Effective mass along ∇z from the ground state's density, in a body-centred tetragonal lattice with space group I4̄2d

In the infinite continuum, H = −∇² + (∇²√ρ)/√ρ has ground state √ρ, where

ρ = 1 + 0.35 C₁
C₁ = cos(2x + y) cos z − cos(2x − y) sin z + cos(x + 2y) sin z + cos(x − 2y) cos z

The coordinates are the phases of the reciprocal basis vectors, in which ∇² = ∂x² + ∂y² + 0.25∂z². For small k along ∇z the lowest band is φ|k|². Bound φ = m/m*, which is also a mean-field condensate's superfluid fraction at this density.

Bounds are rounded outwards (lower ones down, upper ones up). Percentages come from the printed numbers.

For periodic u, the state √ρ exp(iκ(z + u)) has energy κ²J, where J = ⟨ρ|∇(z + u)|²⟩ is a mean over the cell. The best u is exact to order κ², so φ = min J/0.25. Subdividing the cell proves 0.12 ≤ ρ ≤ 1.88, so φ ≥ 0.12. By Cauchy–Schwarz, any conserved current also gives a lower bound. A uniform one gives φ ≥ 1/⟨1/ρ⟩ ≥ 0.83, and straight streamlines (Leggett) the mean of each line's harmonic mean, φ ≥ 0.85. At fixed z, ρ averages to 1, so no u(z) improves on φ ≤ 1.

Any u has a residual r = ∇·ρ∇(z + u), and correcting it would lower J by exactly ⟨r (−∇·ρ∇)⁻¹ r⟩. Replacing ρ there by its extremes puts the minimum between J − R/0.12 and J − R/1.88, where R = ⟨r (−∇²)⁻¹ r⟩. These seven waves are needed, with −∇²f = tf:

wave | t | mean square
f₁ = cos(2x + y) sin z + cos(2x − y) cos z − cos(x + 2y) cos z + cos(x − 2y) sin z | 5.25 | 1
f₂ = sin x sin y cos 2z | 3 | 1/8
f₃ = cos 2x cos 2z − cos 2y cos 2z | 5 | 1/2
f₄ = cos 3x cos y sin 2z + cos x cos 3y sin 2z | 11 | 1/4
f₅ = cos 4x cos 2z − cos 4y cos 2z | 17 | 1/2
f₆ = sin 3x sin 3y cos 2z | 19 | 1/8
f₇ = sin 4x sin 2y sin 2z − sin 2x sin 4y sin 2z | 21 | 1/4

∇z·∇C₁ = −0.25 f₁. So u = 0 has r = −0.0875 f₁ and R = 0.0875²×1/5.25 ≈ 0.0014583, giving 0.9513 ≤ φ ≤ 0.9969. Next vary u in f₁.

−∇·(C₁∇f₁) = −(3/2) f₂ − (5/4) f₃ + (11/2) f₄ + (17/4) f₅ + (19/2) f₆ − (21/4) f₇

With coefficient c₁, J = 0.25 + 0.175 c₁ + 5.25 c₁². Near its minimum, u = −0.017 f₁ has J ≈ 0.24854 and
r = 0.00175 f₁ − 0.008925 f₂ − 0.0074375 f₃ + 0.032725 f₄ + 0.0252875 f₅ + 0.056525 f₆ − 0.0312375 f₇.
Then R ≈ 8.52×10⁻⁵ (its largest parts being 29% from f₄, 25% from f₆ and 22% from f₅), so 0.9913 ≤ φ ≤ 0.9940. The best u has the symmetry of ∇z·∇ρ, and all such waves up to a cutoff give:

symmetrized waves in u | J/0.25 ≤ | φ ≥ | φ ≤ | width/(1 − φ) | time
8 with t ≤ 5.25 | 0.9942 | 0.9916 | 0.9940 | 38% | 1 ms
19 with t ≤ 11 | 0.9941 | 0.9922 | 0.9940 | 29% | 1 ms
43 with t ≤ 19 | 0.99387 | 0.99324 | 0.99383 | 9.5% | 1 ms
96 with t ≤ 31.25 | 0.993783 | 0.993678 | 0.993776 | 1.6% | 2 ms
218 with t ≤ 55.25 | 0.993767 | 0.993748 | 0.993766 | 0.29% | 9 ms
477 with t ≤ 94 | 0.9937635 | 0.9937610 | 0.9937634 | 0.038% | 89 ms

So 1.0062757 ≤ m*/m ≤ 1.0062782. Second order in ρ − 1 gives 1 − 0.0014583/0.25, which is provably too high, by about 6.5% of 1 − φ. Along ∇x, φ lies in [0.93617, 0.93659], so that direction is heavier.

Changing the modulation gives:

ρ | second order | certified φ
1 + 0.175 C₁ | 0.99854 | [0.99852, 0.99853]